Entropy of a five-state model with exclusions up to second neighbours on the square lattice

Each site of the infinite square lattice is in one of the states a, b, c, d, e. Horizontal, vertical and diagonal neighbours may not form the pairs ae, bd, cc, cd, ce or ee, in either order. All allowed configurations have weight 1. Bound κ = lim Z^(1/N), where Z sums these weights on a rectangle of N sites with free boundaries. The entropy per site is ln κ.

Bounds are rounded outwards (lower ones down, upper ones up), and the gaps between them come from the printed numbers.

Let λₙ and μₙ be the growth factors of Z per row on an open strip and on a cylinder, with rows of n sites. Building Z column by column instead uses a matrix S that is symmetric, because the weights are mirror symmetric. Rayleigh's principle for S, with half of a strip as trial vector, gives κ^(n−m) ≥ λₙ/λₘ for odd m < n, and tr Sⁿ gives κⁿ ≤ μₙ for even n (Calkin–Wilf).

Each growth factor is the top eigenvalue of a transfer matrix T. Rows equivalent under spatial symmetry form one class, as do those joined by a slash, which continue alike. Entry (i, j) sums the weights of all rows of class j that can follow one of class i. Rows that are forbidden, or that nothing can follow, are left out.

Strip of 1, on a, b, c, d, e: T = [1 1 1 1 0; 1 1 1 0 1; 1 1 0 0 0; 1 0 0 1 1; 0 1 0 1 0] maps (58, 55, 35, 39, 29) to (187, 177, 113, 126, 94), so 177/55 ≤ λ₁ ≤ 94/29. Numerically, λ₁ ≈ 3.2254.
Strip of 2, on aa, ab, ac/bc, ad, bb, be, dd, de: T = [1 2 4 2 1 0 1 0; 1 2 4 0 1 0 0 0; 1 2 0 0 1 0 0 0; 1 0 0 2 0 0 1 0; 1 2 4 0 1 2 0 0; 0 0 0 0 1 0 0 0; 1 0 0 2 0 0 1 2; 0 0 0 0 0 0 1 0] maps (234, 205, 128, 64, 214, 32, 67, 10) to (1565, 1370, 858, 429, 1434, 214, 449, 67), so 1370/205 ≤ λ₂ ≤ 429/64. Numerically, λ₂ ≈ 6.6931. Closing it changes nothing, so μ₂ = λ₂.
Cylinder of 3, on aaa, aab/abb, aac/abc/bbc, aad/add, bbb, bbe, ddd, dde: T = [1 6 12 6 1 0 1 0; 1 6 12 0 1 0 0 0; 1 6 0 0 1 0 0 0; 1 0 0 6 0 0 1 0; 1 6 12 0 1 3 0 0; 0 0 0 0 1 0 0 0; 1 0 0 6 0 0 1 3; 0 0 0 0 0 0 1 0] maps (217, 203, 112, 28, 206, 14, 29, 2) to (3182, 2985, 1641, 414, 3027, 206, 420, 29), so 420/29 ≤ μ₃ ≤ 414/28. Numerically, μ₃ ≈ 14.684.

Each eigenvalue lies between a Rayleigh quotient and the largest ratio (Tv)ᵢ/vᵢ of a positive vector (Collatz–Wielandt), and what follows uses those enclosures unrounded, or the exact values. The table takes the best m, and gives the least gap so far in ln κ over the entropy, Δ ≈ 0.902 per site. The time at n = 5 includes finding μ₅.
n | m | κ ≥ | κ ≤ | gap/Δ | time
2 | 1 | 2.0751 | 2.5871 | 24% | <0.01 s
3 | 1 | 2.2741 | – | 14% | <0.01 s
4 | 3 | 2.4383 | 2.4704 | 1.5% | 0.01 s
5 | 3 | 2.4552 | – | 0.68% | 0.04 s
6 | 5 | 2.4607 | 2.4652 | 0.20% | 0.3 s
7 | 5 | 2.4633 | – | 0.085% | 0.4 s
8 | 7 | 2.46393 | 2.46464 | 0.032% | 11 s

Parity matters here: λ₃/λ₂ = 2.492 exceeds κ and μ₃^(1/3) = 2.449 is below κ. The trial vector may also weight the states a, b, c, d, e along each side of the strip: (2, 2, 1, 0, 0) lifts √(λ₃/λ₁) from 2.2741 to 2.4613, and (5, 5, 3, 1, 0) lifts √(λ₅/λ₃) from 2.45529 to 2.46451.

Altogether 2.46451 ≤ κ ≤ 2.46464, so 0.901993 ≤ ln κ ≤ 0.902046. With activities exp(∓0.05) for state a, μ₈ gives κ ≤ 2.41130 and κ ≤ 2.52072. By convexity, with κ ≥ 2.46451, its share ρ of the sites obeys 0.436 ≤ ρ ≤ 0.452.